The Hartree–Fock weight in o-xylylene, from energy moments

o-Xylylene, C₈H₈, is the planar ring C(CH₂)–C(CH₂)–CH–CH–CH–CH, numbered 1 to 6 in that order, with C7 on C1 and C8 on C2. The ring atoms lie on a circle in the yz plane, with z pointing from its centre to the middle of C1–C2 and numbers increasing from +z towards +y, and outside bonds are radial (120° angles within substituents). Its bonds, and their symmetric copies, are C1–C2 = 1.52, C2–C3 = 1.46, C3–C4 = 1.36, C4–C5 = 1.45, C1–C7 = 1.36 and C–H = 1.09 Å. Ĥ is the Coulomb Hamiltonian of 8 π electrons (48 more are frozen) in 8 orbitals: π₁² π₂² π₃² π₄² of Hartree–Fock (RHF) in cc-pVDZ, and the 4 virtual π combinations closest to the STO-3G space. Its rounded integrals define a finite-basis problem, not the continuum one. Energies are in mEh, with totals counted from E(RHF) = −307.559 Eh. The Fock levels are π₁ −504 (18% each on C1 and C2), π₂ −387 (19% each on C3 and C6), π₃ −386 (21% each on C4 and C5), π₄ −261 (22% each on C7 and C8), π₅ 143 (21% each on C7 and C8), π₆ 299 (20% each on C3 and C6), π₇ 301 (21% each on C4 and C5) and π₈ 472 (19% each on C1 and C2). Percentages are uncertified weights of orbitals on atoms and, below, of vectors in excitations i → a of the RHF determinant (only the largest are listed).

ψ is the lowest of 900 ¹A₁ states (in C₂v), with energy E₀. Bound w = |⟨Φ|ψ⟩|², for the RHF determinant Φ, from its Lanczos coefficients a_k (diagonal) and b_k, which encode its energy moments, and a sharp floor under the second level. Bounds are rounded outwards. Widths are taken from the printed bounds; other table entries, intermediate steps and diagnostics use unrounded values.

As exceptions, (V/D)², the share of the variance and the share of the slack come from the printed numbers.

The second ¹A₁ level (31% π₄² → π₅²), rounded down, is β = 146. A verified Cholesky factorization of Ĥ − β plus a rank-one term proves that only ψ lies below it (this step needs the whole matrix, and is not timed below). So w is Φ's whole weight below 146. These are the heaviest excitations in ψ, each with the norm V and mean energy D of its part of ĤΦ, and the first-order weight (V/D)² (all uncertified):
excitation | coupling V | energy D | (V/D)² | weight in ψ
π₄² → π₅² | 53 | 411 | 0.017 | 0.022
π₃ π₄ → π₅ π₇ | 80 | 782 | 0.010 | 0.021
π₂ π₄ → π₅ π₆ | 73 | 799 | 0.0083 | 0.019
π₁ π₄ → π₅ π₈ | 61 | 997 | 0.0037 | 0.0078
π₂ π₃ → π₆ π₇ | 62 | 979 | 0.0040 | 0.0070

Their V² make up 30% of the variance, b₁² = 271.46². With a₁ = 0, Cantelli's inequality gives w ≥ 146²/(146² + 271.46²) ≈ 0.224. Next, a₂ = 767.42, so the Ritz values are 383.71 ∓ √(383.71² + 271.46²) = −86.32 and 853.74. As E₀ is below the first, averaging (Ĥ − 853.74)² in Φ gives w ≤ (271.46² + 853.74²)/940.06² ≈ 0.909 (Gauss). For the other side, the pivots of the Lanczos matrix minus β start from d₁ = −146, with d₂ = 767.42 − 146 + 271.46²/146 = 1126.1. Closing the chain with a* = β + b₂²/d₂ = 146 + 419.10²/1126.1 = 302.0 makes β an eigenvalue, with the levels −142.9, 146 and 1066.3 (Gauss–Radau) and the lowest eigenvector (1, −0.5265, 0.4960). No spectrum with these moments has less weight below β (Chebyshev–Markov–Stieltjes), so w ≥ 1/(1 + 0.5265² + 0.4960²) ≈ 0.656.

Repeating this for 9 steps (8 ms to find a_k and b_k), the lowest levels also enclose E₀ (Lehmann, Ritz). The last column uses the uncertified w = 0.8526:
k | a_k | b_k | d_k | a* | E₀ ≥ | E₀ ≤ | w ≥ | w ≤ | width/(1 − w)
1 | 0 | 271 | −146 | −359 | −504.8 | 0 | 0.224 | 1 | 5.3
2 | 767 | 419 | 1126 | 302 | −143.0 | −86.3 | 0.656 | 0.909 | 1.7
3 | 1297 | 602 | 995 | 510 | −110.8 | −99.4 | 0.800 | 0.873 | 0.50
4 | 1582 | 764 | 1073 | 690 | −105.2 | −102.1 | 0.837 | 0.861 | 0.16
5 | 1772 | 861 | 1082 | 830 | −103.87 | −102.94 | 0.8476 | 0.8564 | 0.060
6 | 1923 | 931 | 1093 | 939 | −103.52 | −103.20 | 0.8510 | 0.8545 | 0.024
7 | 1859 | 880 | 921 | 986 | −103.42 | −103.30 | 0.8520 | 0.8535 | 0.010
8 | 1915 | 953 | 929 | 1125 | −103.390 | −103.348 | 0.85244 | 0.85305 | 0.0041
9 | 1937 | 942 | 812 | 1239 | −103.382 | −103.365 | 0.85256 | 0.85282 | 0.0018

At k = 3, 72% of the slack is in the lower bound, whose spectrum puts 0.11 at 146. The true second level has 0.0055, and the heaviest excited levels have 0.017 at 360 (14% π₂ π₄ → π₅ π₆), 0.011 at 392 (18% π₁ → π₅) and 0.015 at 565 (14% π₂ → π₈), uncertified. Lowering β to 21 or −54 would leave w ≥ 0.663 or 0.278. Knowing E₀ = −103.38 would give Eckart's w ≥ 146/249.38 ≈ 0.585, and Gordon's w ≤ 1/(1 + (103.38/271.46)²) ≈ 0.874, and then [0.816, 0.858] at k = 2, [0.8456, 0.8545] at k = 3 and [0.8508, 0.8534] at k = 4.